The order of the low levels of NeH⁹⁺ at R = 1.25 bohr

Two electrons move in the continuum around fixed nuclei: Ne and H are a distance R apart, where R = 1.25. In atomic units Ĥ = h₁ + h₂ + 1/r₁₂, with h = −∇²/2 − 10/r_Ne − 1/r_H. Energies omit the nuclear repulsion, 10/1.25 = 8. The point group is C∞v, of whose rotations about the z axis only multiples of 45° are used to sort the states. Levels are numbered 1¹Σ⁺, 2¹Σ⁺, … in each sector. How much of their order can be proved?

Bounds are rounded outwards (lower ones down, upper ones up). Gaps come from the printed numbers.

The states of h below −5.3 are counted by the eigenvalues above 1 of its Birman–Schwinger kernel. Expanding that in 1300 Sturmians, with a bound on the rest, shows that eigenvalue number 15 is at most 0.887, so there are only 14: 6×σ + 3×π + δ. Gaussian orbitals |i⟩ approximate those, and 5×σ + 3×π + δ more allow for correlation. Bounds on their residuals prove h ≥ Σ eᵢ|i⟩⟨i| − 5.3(1 − P), where P projects on all 27. These are the main ones used below, with their radius about the centre of charge, their mean inverse distance from each kind of centre (which shows where they sit) and their e:

orbital | √⟨r²⟩ | ⟨1/r_Ne⟩ | ⟨1/r_H⟩ | e
1σ | 0.207 | 10.00 | 0.80 | −50.806
2σ | 0.550 | 2.47 | 1.05 | −13.538
1π | 0.556 | 2.50 | 0.77 | −13.272
3σ | 0.666 | 2.51 | 0.64 | −13.138
4σ | 1.2 | 1.14 | 1.82 | −7.170
2π | 1.1 | 1.13 | 0.92 | −6.445

Without repulsion a configuration has its bare energy, the sum of its e. A state with an electron outside P is only known to lie above −50.806 − 5.3 = −56.106, a ceiling on every bound from these orbitals. Bazley's projection restores part of the repulsion: by Cauchy–Schwarz, 1/r₁₂ is at least the operator that is (Q r₁₂ Q)⁻¹ on a set Q of configurations and 0 elsewhere, so that replacement lowers every level. Here Q holds all 729 products, and the true Ĥ in the same space gives upper bounds (16 s). Each gap is relative to the level's distance below the one-electron ion at −50.800.

level | leading configuration (uncertified) | its bare energy | lower | upper | gap
1¹Σ⁺ | (1σ)² over 99% | −50.806 − 50.806 = −101.612 | −95.935 | −95.496 | 0.98%
1³Σ⁺ | 1σ 2σ 86% | −50.806 − 13.538 = −64.344 | −62.411 | −62.388 | 0.20%
2¹Σ⁺ | 1σ 2σ 92% | −50.806 − 13.538 = −64.344 | −62.134 | −62.050 | 0.75%
1³Π | 1σ 1π 99% | −50.806 − 13.272 = −64.078 | −61.910 | −61.880 | 0.27%
2³Σ⁺ | 1σ 3σ 86% | −50.806 − 13.138 = −63.944 | −61.907 | −61.879 | 0.25%
1¹Π | 1σ 1π 98% | −50.806 − 13.272 = −64.078 | −61.691 | −61.614 | 0.71%
3¹Σ⁺ | 1σ 3σ 92% | −50.806 − 13.138 = −63.944 | −61.663 | −61.582 | 0.75%
3³Σ⁺ | 1σ 4σ 99% | −50.806 − 7.170 = −57.976 | −56.961 | −56.902 | 0.97%
4¹Σ⁺ | 1σ 4σ 98% | −50.806 − 7.170 = −57.976 | −56.911 | −56.829 | 1.4%
2³Π | 1σ 2π 99% | −50.806 − 6.445 = −57.251 | −56.215 | −56.142 | 1.4%
2¹Π | 1σ 2π 99% | −50.806 − 6.445 = −57.251 | −56.194 | −56.110 | 1.6%

The same calculation puts every other level at −56.106 or above, so exactly 4·1 + 2·2 + 3·3 + 2·6 = 29 states lie lower, counting each level's spin and spatial degeneracy. The proved order is 1¹Σ⁺ < 1³Σ⁺ < 2¹Σ⁺ < {1³Π, 2³Σ⁺} < {1¹Π, 3¹Σ⁺} < {3³Σ⁺, 4¹Σ⁺} < {2³Π, 2¹Π}, with overlapping enclosures in braces. Repulsion puts 2³Σ⁺ below 1¹Π, although 1σ 3σ starts 0.134 above 1σ 1π.

Separate Temple–Lehmann bounds with correlated Gaussians, listed only where they beat Bazley's and at least halve the gap, narrow 1¹Σ⁺ to [−95.507056, −95.507024], 2¹Σ⁺ to [−62.0590, −62.0578], 1³Π to [−61.88854, −61.88467] and 3¹Σ⁺ to [−61.5902, −61.5890]. That sharpens the order to 1¹Σ⁺ < 1³Σ⁺ < 2¹Σ⁺ < {2³Σ⁺, 1³Π} < 1¹Π < 3¹Σ⁺ < {3³Σ⁺, 4¹Σ⁺} < {2³Π, 2¹Π}.

Where one configuration makes up at least half of both a triplet and a singlet of the same symmetry, the best of these enclosures test Hund's rule. The means are those of the pure configuration in each spin:

configuration | levels | ⟨r₁₂⟩ | ⟨1/r₁₂⟩ | singlet − triplet | lower level
1σ 2σ | 1³Σ⁺, 2¹Σ⁺ | 0.582, 0.563 | 2.08, 2.45 | [0.3290, 0.3532] | triplet
1σ 1π | 1³Π, 1¹Π | 0.537, 0.509 | 2.26, 2.60 | [0.19367, 0.27454] | triplet
1σ 3σ | 2³Σ⁺, 3¹Σ⁺ | 0.586, 0.569 | 2.05, 2.45 | [0.2888, 0.3180] | triplet
1σ 4σ | 3³Σ⁺, 4¹Σ⁺ | 1.17, 1.17 | 1.06, 1.14 | [−0.009, 0.132] | undecided
1σ 2π | 2³Π, 2¹Π | 1.10, 1.10 | 1.11, 1.14 | [−0.052, 0.105] | undecided